Saturation field of competing exchange on the simple cubic lattice with third-neighbour bonds, J = (−1, 0.6)

Spins 1/2 sit on the infinite simple cubic lattice with third-neighbour bonds. Its 3D cell has one site (A), and A(1,0,0) is A shifted by (1,0,0) cells. Each cell's seven bonds form two symmetry classes:
class 1, J₁ = −1: A–A(1,0,0), A–A(0,1,0), A–A(0,0,1) (first neighbours, making a connected net)
class 2, J₂ = 0.6: A–A(1,1,1), A–A(1,1,−1), A–A(1,−1,1), A–A(1,−1,−1) (third neighbours, making separate nets)
H = Σ J Sᵢ·Sⱼ − h Σ Sᶻᵢ counts each bond once, with ħ = 1. Bound h*, the least h at which the fully polarized state is a ground state.

Bounds are rounded outwards (lower ones down, upper ones up). Gaps and percentages come from the printed bounds.

Let p₁, p₂ average the singlet projector Π = 1/4 − S·S by class, and n average ν = 1/2 − Sᶻ. A cell's energy exceeds the polarized state's by 3p₁ − 2.4 p₂ + hn. Since 0 ≤ Πᵢⱼ ≤ νᵢ + νⱼ, and the antiferromagnetic couplings sum to 4.8 at A, h* ≤ 4.8.

Give a magnon, or one flipped spin, the amplitudes u = 1 on A, changing sign with each step along the third axis. A bond's Π is then (Δu)²/2, and by class Σ(Δu)² is 4 and 4 × 2² = 16. So h* ≥ (−4 + 0.6 × 16)/(2 × 1) = 14/5 = 2.8.

Each of these optimized states lies below the polarized one for h under its entry, by interval arithmetic.
state | h* ≥
two unentangled spins, repeated by (1,0,0) (0,1,0) (0,0,2), with n = 0.07 | 2.617
one 16-site cluster, repeated by (2,−1,2) (1,2,0) (1,−1,−2), with n = 0.07 | 2.619
one 16-site cluster joined by four 4-site gates, repeated by (2,−1,2) (1,2,0) (1,−1,−2), with n = 0.08 | 2.622
A search for compact bound states of two, three or four magnons found none that beats one magnon.

Spread the coefficients of 3p₁ − 2.4 p₂ + hn over a cluster to make an operator W, perhaps with added terms whose weights cancel over equivalent places. If W ≥ 0, then summing its symmetry copies shows that no state lies below the polarized one, so h* ≤ h. Here are six of 47 clusters tried with tuned weights, each the best trade-off of bound and simplicity in its size range, except IV, picked as a weaker contrast:
I, a class-2 bond with three of its 26 neighbours: A, A(1,1,1), A(0,1,1), A(0,1,0), A(0,0,1)
II, a class-2 bond with five of its 26 neighbours: A, A(1,1,1), A(0,1,1), A(0,1,0), A(0,0,1), A(1,1,0), A(1,0,1)
III, a square with four of its 40 neighbours: A, A(1,0,0), A(1,1,0), A(0,0,1), A(0,1,0), A(1,0,1), A(0,−1,0), A(1,0,−1)
IV, a class-2 bond with six of its 26 neighbours: A, A(1,1,1), A(1,0,0), A(0,1,0), A(0,0,1), A(1,1,0), A(1,0,1), A(0,1,1)
V, a square with eight of its 40 neighbours: A, A(1,0,0), A(1,1,0), A(0,0,1), A(0,1,0), A(1,0,1), A(0,1,1), A(1,1,1), A(0,−1,0), A(1,0,−1), A(0,0,−1), A(1,−1,0)
VI, a square with ten of its 40 neighbours: A, A(1,0,0), A(1,1,0), A(0,0,1), A(0,1,0), A(1,0,1), A(0,1,1), A(1,1,1), A(0,−1,0), A(1,0,−1), A(0,0,−1), A(1,−1,0), A(0,−1,−1), A(1,−1,−1)
The table has the best h at which a search by Newton's method certified each, to 0.001, with the number of free weights in brackets.
cluster | sites | equal weights | tuned weights | added pair terms | added three-site terms | gap relative to 2.800 | seconds
I | 5 | 10.006 | 3.984 (5) | 3.738 (13) | 3.645 (29) | 30% | 0.5
II | 7 | 4.176 | 3.592 (3) | 3.590 (9) | 3.577 (32) | 28% | 2
III | 8 | 6.140 | 3.491 (10) | 3.313 (32) | 3.245 (114) | 16% | 6
IV | 8 | 3.577 | none free | none free | none free | 28% | 0.9
V | 12 | 4.345 | 3.231 (12) | 3.176 (44) | not run | 13% | 6
VI | 14 | 3.775 | 3.166 (8) | 3.130 (30) | not run | 12% | 17

At h = 3.17, number the sites of VI from 1 to 14 and share out these weights evenly:
Π, class 1, total 3: 0.354 over 1–2; 1.204 over 1–4, 1–5, 1–9, 1–11, 2–3, 2–6, 2–10, 2–12; 0.542 over 3–5, 4–6, 9–12, 10–11; 0.742 over 3–8, 4–7, 5–7, 6–8, 9–13, 10–14, 11–13, 12–14; 0.158 over 7–8, 13–14
Π, class 2, total −2.4: −0.992 over 1–8, 1–14, 2–7, 2–13; −0.67 over 3–4, 5–6, 9–10, 11–12; −0.738 over 3–11, 4–12, 5–10, 6–9
ν, total 3.17: 0.613 over 1, 2; 1.851 over 3, 4, 5, 6, 9, 10, 11, 12; 0.706 over 7, 8, 13, 14
With 1 to 6 flipped spins, W's lowest levels are 0.0010, 0.0010, 0.0035, 0.00096, 0.091, 0.19, and no other sector of flipped spins goes below the least of them. Interval Cholesky factorization proves W ≥ 0.00095 outside the polarized state, where it vanishes, so h* ≤ 3.17. The table's 3.166 comes from a separate certificate at that h, with the weights tuned to seven decimals.

The best upper bound is the table's entry for VI with added pair terms, whose certificate isn't printed. So 2.800 ≤ h* ≤ 3.130. Cluster VI closes 84% of the distance from 4.8 to 2.800. No state tried beats the single magnon's 2.800, but the bounds leave room for one.